Barta's bound for the Heisenberg model on a 3×6 grid

For 18 spins 1/2, H = Σ Sᵢ·Sⱼ over 27 bonds: the path 1–2–…–6, the path 7–8–…–12, the path 13–14–…–18, 1–7, 2–8, 3–9, 4–10, 5–11, 6–12, 7–13, 8–14, 9–15, 10–16, 11–17, 12–18. Bound the lowest energy E with total Sᶻ = 0, and the step from E to the lowest energy with Sᶻ = 1.

Bounds are rounded outwards (lower ones down, upper ones up) unless marked “about”. Errors and the step's range come from the printed bounds.

Rotating the sublattice {1,3,5,8,10,12,13,15,17} by π about z (Marshall) makes every exchange element −1/2, so E ≥ min Hψ/ψ for any ψ > 0 on the 48,620 configurations with 9 spins down. By Lieb–Mattis the ground state has spin (9 − 9)/2 = 0, so E is its energy. If a counts antiparallel bonds, ψ = 1 has Hψ/ψ = 6.75 − a. As a is at most 27 and averages 27×2×9×9/(18×17) = 243/17, −20.25 ≤ E ≤ −7.544.

Take ψ = tᵃ with t = 1.28. Exchanging an antiparallel bond's spins adds −½t^(the change in a) to the diagonal energy. The worst configuration at 11 of the 22 values of a:
a | configurations | down spins of the worst | Hψ/ψ
27 | 2 | {1,3,5,8,10,12,13,15,17} | −6.75 − ½(8t⁻³ + 6t⁻⁴ + 10t⁻⁵ + 3t⁻⁶) ≥ −11.572
23 | 44 | {1,3,6,8,10,11,13,15,17} | −4.75 − ½(3t + 3t⁻¹ + 2t⁻² + 5t⁻³ + 4t⁻⁴ + 5t⁻⁵ + t⁻⁶) ≥ −11.231
21 | 284 | {1,3,5,9,10,12,13,15,17} | −3.75 − ½(t⁶ + 2 + 4t⁻¹ + 2t⁻² + 6t⁻³ + 3t⁻⁴ + 3t⁻⁵) ≥ −11.548
19 | 1182 | {2,3,4,5,7,12,14,15,17} | −2.75 − ½(t⁵ + t³ + t + 1 + 6t⁻¹ + t⁻² + 8t⁻³) ≥ −11.213
17 | 4004 | {1,3,5,9,11,12,13,15,17} | −1.75 − ½(2t⁴ + t² + 6 + 8t⁻¹) ≥ −11.379
15 | 7788 | {1,3,6,9…13,15} | −0.75 − ½(t⁶ + 2t³ + 4t + 4 + 4t⁻¹) ≥ −11.169
13 | 7008 | {4,5,7…12,14} | 0.25 − ½(3t⁵ + t² + 5t + 1 + 3t⁻¹) ≥ −10.596
11 | 3186 | {1,4,5,7,10,11,12,13,16} | 1.25 − ½(t⁶ + t⁵ + t⁴ + 3t³ + t² + 2t + 1 + t⁻¹) ≥ −10.145
9 | 748 | {1,4,5,7,10,11,13,16,17} | 2.25 − ½(t⁶ + 2t⁵ + 2t⁴ + 4t³) ≥ −10.264
7 | 128 | {1,2,4…8,13,14} | 3.25 − ½(t⁶ + t⁵ + t⁴ + 2t³ + t² + 1) ≥ −5.426
5 | 4 | {1,2,3,4,7,8,9,13,14} | 4.25 − ½(3t² + 2t) ≥ 0.512
The other values of a give at least −11.570, so E ≥ −11.572. Raising t worsens the row a = 21, and lowering it a = 27. Numerically, those values of a hold 10% and 8.6% of the true state's weight.

For comparison, H is the sum of the stars of 2, 3 and 4 bonds around {1,3,5,8,10,12,13,15,17}, with the minima −(2 + 2)/4, −(3 + 2)/4 and −(4 + 2)/4, so E ≥ −2×1 − 5×1.25 − 2×1.5 = −11.25.

The eigenvector certifies −10.28352 ≤ E ≤ −10.28351. Barta's and Rayleigh's bounds, each optimized, with parameters counted after symmetry and errors relative to that upper end:
  tᵃ (1 parameter, 0.1 s): −11.570 (13%) and −9.803 (4.7%)
  a factor per bond (9 parameters, 0.1 s): −11.149 (8.4%) and −9.921 (3.5%)
  + pairs at distance 2 (21 parameters, 0.4 s): −11.004 (7.0%) and −10.078 (2.0%)
  + all pairs (42 parameters, 1 s): −10.713 (4.2%) and −10.206 (0.75%)
Rayleigh's best t is about 1.409, and at its unrounded value Barta's bound is about −16.7.

With 8 spins down, such functions give [−10.423, −9.833]. So by them alone the singlet–triplet gap lies between −10.423 + 10.206 = −0.217 and −9.833 + 10.713 = 0.88, which doesn't even show its sign. That sector's eigenvector certifies [−9.89536, −9.89535], and the two eigenvectors narrow the difference to [0.38815, 0.38817].